Bounds on ground-state correlations in the ionic Hubbard model on the honeycomb lattice at n = 7/4

Spin-½ electrons move on an infinite two-dimensional lattice with sites A and B in each cell. Each cell's bonds, with the far end's cell offset in brackets, are A–B, B–A(1,0), B–A(0,1). Each site has three bonds.

  H = −Σ_bonds t T_ij + Σ_sites [U d_i + ε n_i],

with T_ij = Σ_σ (c†_iσ c_jσ + h.c.), n_i = n_i↑ + n_i↓ and d_i = n_i↑ n_i↓. Here t = 1 and U = 6; ε = −2 on A; ε = 2 on B. There are n = 7/4 electrons per site, or 7/2 per cell, and e is the ground-state energy per site. What can be proved about ⟨n(B00)⟩ and ⟨d(B00)⟩ and about other local means, in any ground state averaged over the translations and point symmetries of H? Sites are named by position, so B10 is site B of cell (1,0).

Bounds and proved ranges are rounded outwards (lower ends down, upper ends up). Percentages and ratios come from the printed numbers.

Averaging also over spin rotations changes none of the means bounded here. The state's expectation values (moments) have the given density, and obey four more kinds of constraint. Minimizing and maximizing a mean over all symmetric moments that do so is a semidefinite program, whose dual certifies the range.

Positivity: ⟨O†O⟩ ≥ 0 for every O on one bond, and for all linear combinations of the following. Operators are taken from windows: those of radius 0 to 2, counted in bonds, around the sites A00 B00 A01 hold 3, 8 and 17 sites. The largest supplies c_i; b_i. That of radius 1 supplies S_i; {n_i, n_i²}; c_i c_i; c†_i c_j; c_i c_j; ñ_i c_j; S_i c_j; c†_i c_j c_j; S_i S_j. Here a pair i, j is a bond; ñ_i = n_i − 1; b_iσ = (2n_i,−σ − 1)c_iσ; S is the spin. Adjoints and all spin components are included. Positivity is also imposed for all O on the sites A00 B00 A01 A10. These involve 747 moments and give e ≥ 3.6925.

Energy: a ground state lies below every trial state. Uncorrelated sites, filled at random so as to minimize just the on-site terms, have energy 4. A Hartree–Fock state (local spins up to 0.21, a net spin of 0.12 per site) gives e ≤ 3.7555. Separate strips holding 11/12 of the bonds, in matrix-product states of bond dimension 120, give e ≤ 3.7441. So the moments' energy is held below 3.7441.

Stationarity: ⟨[H, O]⟩ = 0 for every number-conserving O. A search among O of low degree gave 26 independent equations with no new moments, raising the bound to 3.6927. Examples follow. We write P_ij = c†_i↑ c†_i↓ c_j↓ c_j↑ + h.c., X_ij = Σ_σ (c†_iσ c_jσ + h.c.) n_i,−σ, Y_ij = Σ_σ (c†_iσ c_jσ + h.c.)(n_i,−σ − n_j,−σ)², S_ij = ½ c†_i σ c_j + h.c. (σ being the Pauli matrices) and R_kij = c†_k↑ c†_k↓ (c_i↓ c_j↑ + c_j↓ c_i↑) + h.c.
O = Σ_σ c†_iσ c_jσ − h.c., with i = B10, j = A10, gives after merging equivalent terms
  −2⟨n(A10)⟩ + 2⟨n(B10)⟩ + 4⟨T(A10,B10)⟩ − 6⟨X(A10,B10)⟩ + 6⟨X(B10,A10)⟩ − 2⟨T(A10,A11)⟩ + 2⟨T(B00,B10)⟩ = 0.
Without stationarity, the moments found at the lowest and highest ⟨n(B00)⟩ make it −0.96 and 0.98.
O = Σ_σ n_i,−σ c†_iσ c_jσ − h.c., with i = B10, j = A10, gives after merging equivalent terms
  4⟨d(B10)⟩ − ⟨n(A10) n(B10)⟩ + 4⟨S(A10)·S(B10)⟩ + 2⟨P(A10,B10)⟩ − 3⟨X(A10,B10)⟩ + 7⟨X(B10,A10)⟩ + 3⟨Y(A10,B10)⟩ + 2⟨X(B00,B10)⟩ − ⟨n(B10) T(A10,A11)⟩ + 4⟨S(B10)·S(A10,A11)⟩ + 2⟨R(B10,A10,A11)⟩ = 0.
Without stationarity, the moments found at the lowest and highest ⟨n(B00)⟩ make it −0.96 and 0.95.
O = Σ_σ n_i,−σ c†_iσ c_jσ − h.c., with i = A10, j = B10, gives after merging equivalent terms
  4⟨d(A10)⟩ − ⟨n(A10) n(B10)⟩ + 4⟨S(A10)·S(B10)⟩ + 2⟨P(A10,B10)⟩ − ⟨X(A10,B10)⟩ − 3⟨X(B10,A10)⟩ + 3⟨Y(A10,B10)⟩ + 2⟨X(A10,A11)⟩ − ⟨n(A10) T(B00,B10)⟩ + 4⟨S(A10)·S(B00,B10)⟩ + 2⟨R(A10,B00,B10)⟩ = 0.
Without stationarity, the moments found at the lowest and highest ⟨n(B00)⟩ make it 0.95 and −0.95.

Stability: the state is a ground state of H − μN for some chemical potential μ, so ⟨O†[H − μN, O]⟩ ≥ 0. This is imposed for linear combinations of one-site operators from the window of radius 1. Since μ is unknown, they have to conserve N. For Hermitian O it is the sum rule ⟨[O, [H, O]]⟩ ≥ 0:
  O = d(B00) gives 3⟨X(B00,A00)⟩ ≥ 0;
  O = n(B00) gives 3⟨T(A00,B00)⟩ ≥ 0.

The table has the proved ranges as constraints are added, and then as some are weakened again.
constraints | ⟨n(B00)⟩ | ⟨d(B00)⟩ | seconds
single bonds and energy | 1.5203 to 1.7471 | 0.520 to 0.748 | <0.1
positivity and energy | 1.5359 to 1.6749 | 0.535 to 0.678 | 6
+ stationarity | 1.5745 to 1.6207 | 0.574 to 0.634 | 6
+ stability | 1.5745 to 1.6207 | 0.574 to 0.634 | 6
all four, with the mean-field ceiling 3.7555 | 1.5709 to 1.6249 | 0.570 to 0.640 | 6
no energy ceiling | 1.5023 to 1.9804 | 0.507 to 0.985 | 6
no energy ceiling and no stability | 1.5022 to 1.9961 | 0.507 to 0.997 | 6
For ⟨n(B00)⟩, stationarity narrows the range by 67%. With no ceiling it is 10 times as wide. For ⟨d(B00)⟩, stationarity narrows the range by 58%. With no ceiling it is 8.0 times as wide.

With all constraints, the proved ranges are these, beside uncertified values.
mean | bonds apart | proved range | best trial state | mean field
⟨n(B00)⟩ | 0 | 1.5745 to 1.6207 | 1.5865 | 1.5801
⟨n(A00)⟩ | 0 | 1.879 to 1.926 | 1.914 | 1.920
⟨d(B00)⟩ | 0 | 0.574 to 0.634 | 0.589 | 0.580
⟨d(A00)⟩ | 0 | 0.880 to 0.927 | 0.914 | 0.920
⟨T(A00,B00)⟩ | 1 | 0.271 to 0.362 | 0.292 | 0.270
⟨T(A00,A01)⟩ | 2 | −0.173 to −0.060 | −0.092 | −0.065
⟨T(B00,B01)⟩ | 2 | −0.524 to −0.296 | −0.359 | −0.265
⟨S(A00)·S(B00)⟩ | 1 | −0.025 to 0.010 | −0.007 | 0.004
⟨S(A00)·S(A01)⟩ | 2 | −0.016 to 0.010 | −0.001 | 0.001
⟨S(B00)·S(B01)⟩ | 2 | −0.129 to 0.155 | −0.034 | 0.040
⟨n(A00) n(B00)⟩ | 1 | 3.000 to 3.050 | 3.018 | 3.015
⟨n(A00) n(A01)⟩ | 2 | 3.527 to 3.710 | 3.660 | 3.685
⟨n(B00) n(B01)⟩ | 2 | 2.384 to 2.716 | 2.496 | 2.479
⟨P(A00,B00)⟩ | 1 | −0.006 to 0.011 | 0.002 | 0.000

The sign of the spin correlation is left open for ⟨S(A00)·S(B00)⟩, ⟨S(A00)·S(A01)⟩ and ⟨S(B00)·S(B01)⟩. The ranges prove, for instance, ⟨n(A00)⟩ > ⟨n(B00)⟩, ⟨d(A00)⟩ > ⟨d(B00)⟩ and ⟨n(A00) n(A01)⟩ > ⟨n(B00) n(B01)⟩. They exclude the mean-field value of ⟨T(A00,B00)⟩ and ⟨T(B00,B01)⟩. The energy itself is known to 20% of the 0.2559 gained over the uncorrelated sites: 3.6927 ≤ e ≤ 3.7441.